A ring of 25 squares around 2/5 of a flux quantum

· · · A B C ·
· · D E F G ·
H I J ○ ○ K ·
L M N ○ O P Q
R S T U V W ·
· · · · X Y ·

A flux f = 2/5 threads the hole ○, and the lettered unit squares are field-free, with Neumann walls. Bound the lowest eigenvalue λ₁ of the continuum magnetic Laplacian.

Bounds, including those on the difference between two levels, are rounded outwards (lower ones down, upper ones up). Gaps and that difference come from the printed bounds.

For an upper bound, let ψ have constant modulus, and let its phase change only across the strips from the hole to the outside: K and U of length 1; AE and BF of length 2; HIJ, LMN, OPQ and OVX of length 3. They cross at right angles in O, and add like resistors, to Σ1/length = 13/3, so λ₁ ≤ (4π/5)²/(25×13/3) ≤ 0.0584.

From below, split ψ into its means on the squares and a remainder, which costs at least π². That gives 1/λ₁ ≤ 1/a + 1/π², where a is the lowest level of the squares' graph Laplacian, with the phase 4π/5 on TU. Less 0.0254, that matrix has these Gaussian pivots:

square | neighbours | diagonal | pivot
A | B E | 1.9746 | 1.975
B | A C F | 2.9746 | 2.468
C | B G | 1.9746 | 1.569
D | E J | 1.9746 | 1.975
E | A D F | 2.9746 | 1.831
F | B E G | 2.9746 | 1.600
G | C F K | 2.9746 | 1.193
H | I L | 1.9746 | 1.975
I | H J M | 2.9746 | 2.468
J | D I N | 2.9746 | 1.756
K | G P | 1.9746 | 1.093
L | H M R | 2.9746 | 2.339
M | I L N S | 3.9746 | 2.800
N | J M T | 2.9746 | 1.768
O | P V | 1.9746 | 1.975
P | K O Q W | 3.9746 | 2.532
Q | P | 0.9746 | 0.580
R | L S | 1.9746 | 1.391
S | M R T | 2.9746 | 1.324
T | N S U | 2.9746 | 0.839
U | T V | 1.9746 | 0.782
V | O U W X | 3.9746 | 2.201
W | P V Y | 2.9746 | 1.583
X | V Y | 1.9746 | 1.336
Y | W X | 1.9746 | 0.0013

All 25 are positive, so a > 0.0254 and λ₁ ≥ 0.0253. On Crouzeix–Raviart triangles of diameter h:

h | edges | Liu's bound | linear Ritz | gap/Ritz | time
1 | 167 | 0.0281 | 0.0363 | 23% | 10 ms
1/2 | 634 | 0.0301 | 0.0335 | 10% | 30 ms
1/4 | 2468 | 0.0310 | 0.0324 | 4.3% | 50 ms
1/8 | 9736 | 0.03145 | 0.03197 | 1.6% | 0.3 s

Given Liu's bound on a higher level, Lehmann–Goerisch with quartic elements encloses two.

f | graph bound | given | λ₁ | λ₂ | strips' bound
1/12 | 0.00114 | λ₃ ≥ 0.204 | 0.001432 to 0.001433 | 0.1431 to 0.1433 | π²/3900 ≤ 0.00254
1/6 | 0.00457 | λ₃ ≥ 0.219 | 0.005704 to 0.005705 | 0.1254 to 0.1255 | π²/975 ≤ 0.0102
1/4 | 0.0101 | λ₃ ≥ 0.234 | 0.01273 to 0.01274 | 0.1056 to 0.1057 | 3π²/1300 ≤ 0.0228
1/3 | 0.0178 | λ₃ ≥ 0.246 | 0.02237 to 0.02238 | 0.08615 to 0.08616 | 4π²/975 ≤ 0.0405
2/5 | 0.0253 | λ₃ ≥ 0.252 | 0.03170 to 0.03171 | 0.07160 to 0.07161 | 48π²/8125 ≤ 0.0584
5/12 | 0.0273 | λ₃ ≥ 0.253 | 0.03418 to 0.03419 | 0.06821 to 0.06822 | π²/156 ≤ 0.0633
1/2 | 0.0350 | λ₃ ≥ 0.256 | 0.04382 to 0.04383 | 0.05649 to 0.05650 | 3π²/325 ≤ 0.0912

At f = 1/2 they avoid crossing by 0.0126 to 0.0127, and the lower quartic state has these probabilities, in percent and uncertified:

  ·   ·   · 1.5 0.8 0.4   ·
  ·   · 3.7 1.9 0.7 0.1   ·
7.9 7.0 5.7   ○   ○ 0.4   ·
8.1 7.5 6.7   ○ 2.6 1.8 1.7
8.3 7.7 6.7 5.1 3.5 2.9   ·
  ·   ·   ·   · 3.8 3.5   ·